Smearing bounds for a quantum plasma of two species

Point charges Z fill space on a rigid background of charge density −3/(4πr_s³), with Coulomb forces, in Hartree units. We bound the ground-state energy per particle, ε, at r_s = 0.08, 0.8, 4 and 30.

Species | Fixed share | Z | Mass | Statistics
A | 0.5 | 1 | 1 | Bose
B | 0.5 | 3 | 3 | Bose

Bounds are rounded outwards (lower ones down, upper ones up), and each species' trial energy is rounded up. Gaps come from the printed numbers.

Following Lieb and Narnhofer, smear each charge over a radius R, with a share Q(y) of it within yR. By Newton's theorem that lowers the repulsion, and with the self-energies Z²α/R added the electrostatic energy is positive. Here α = (1 + ∫₀¹Q²/y² dy)/2. The background costs ZβR²/(2r_s³) more, with β = ∫₀¹y² dQ. The best R = r_s∛(Zα/β) bounds the potential energy by −cZ^(5/3)/r_s, where c = (3/2)∛(α²β).

(a) The density ∝ y²(1 + y)(1 − y³) has Q = (72/47)y⁵ + (60/47)y⁶ − (45/47)y⁸ − (40/47)y⁹, so Q²/y² = (5184/2209)y⁸ + (8640/2209)y⁹ + (3600/2209)y¹⁰ − (6480/2209)y¹¹ − (11160/2209)y¹² − (4800/2209)y¹³ + (2025/2209)y¹⁴ + (3600/2209)y¹⁵ + (1600/2209)y¹⁶. Then 2α = 1 + 576/2209 + 864/2209 + 3600/24299 − 540/2209 − 11160/28717 − 2400/15463 + 135/2209 + 225/2209 + 1600/37553 = 45759933/37590553, and β = 360/329 + 45/47 − 36/47 − 360/517 = 2133/3619. So ∛(α/β) = 1.011 and c ≤ 0.9033.

(b) The density ∝ (1 + 5y³)(1 − y²)/y has Q = (14/15)y² − (7/15)y⁴ + (28/15)y⁵ − (4/3)y⁷, so Q²/y² = (196/225)y² − (196/225)y⁴ + (784/225)y⁵ + (49/225)y⁶ − (952/225)y⁷ + (784/225)y⁸ + (56/45)y⁹ − (224/45)y¹⁰ + (16/9)y¹². Then 2α = 1 + 196/675 − 196/1125 + 392/675 + 7/225 − 119/225 + 784/2025 + 28/225 − 224/495 + 16/117 = 2019703/1447875, and β = 7/15 − 14/45 + 4/3 − 28/27 = 61/135. So ∛(α/β) = 1.156 and c ≤ 0.9053.

(c) The density ∝ y³(1 + 5y³)(1 − y⁴) has Q = (195/278)y⁶ + (325/139)y⁹ − (117/278)y¹⁰ − (225/139)y¹³, so Q²/y² = (38025/77284)y¹⁰ + (63375/19321)y¹³ − (22815/38642)y¹⁴ + (105625/19321)y¹⁶ − (81900/19321)y¹⁷ + (13689/77284)y¹⁸ − (146250/19321)y²⁰ + (26325/19321)y²¹ + (50625/19321)y²⁴. Then 2α = 1 + 38025/850124 + 63375/270494 − 1521/38642 + 105625/328457 − 4550/19321 + 13689/1468396 − 48750/135247 + 26325/425062 + 2025/19321 = 78351286/68647513, and β = 585/1112 + 2925/1529 − 195/556 − 195/139 = 8385/12232. So ∛(α/β) = 0.9407 and c ≤ 0.9100.

The uniform ball has α = β = 3/5 and c = 9/10, the best of these. Here ⟨Z^(5/3)⟩ = 0.5 + 0.5 × 6.24025 = 3.62013, which one radius for all would raise to ∛(⟨Z²⟩²⟨Z⟩) = ∛(5² × 2) = 3.68403. The kinetic energy is dropped. From above, bosons take a Bogoliubov state or a bcc crystal of Gaussians. The species are either mixed but independent, or apart in neutral domains, and the table has each one's energy per particle.

r_s | 0.08 | 0.8 | 4 | 30
ε ≥, uniform balls of one radius | −41.45 | −4.145 | −0.8290 | −0.1106
ε ≥, (a) | −40.88 | −4.088 | −0.8176 | −0.1091
ε ≥, (b) | −40.97 | −4.097 | −0.8194 | −0.1093
ε ≥, (c) | −41.18 | −4.118 | −0.8236 | −0.1099
ε ≥, uniform balls with R ∝ ∛Z | −40.73 | −4.073 | −0.8146 | −0.1087
A mixed | −1.68 (Bogoliubov) | −0.237 (Bogoliubov) | −0.0532 (Bogoliubov) | −0.0142 (crystal)
B mixed | −23.19 (Bogoliubov) | −4.534 (crystal) | −1.1073 (crystal) | −0.1613 (crystal)
ε ≤, mixed | −12.43 | −2.385 | −0.5802 | −0.0877
A apart | −2.43 (Bogoliubov) | −0.357 (Bogoliubov) | −0.0825 (Bogoliubov) | −0.0207 (crystal)
B apart | −25.37 (Bogoliubov) | −4.891 (crystal) | −1.2095 (crystal) | −0.1772 (crystal)
ε ≤, apart | −13.90 | −2.624 | −0.6460 | −0.0989
best gap/(0.9⟨Z^(5/3)⟩/r_s) | 66% | 36% | 21% | 9.0%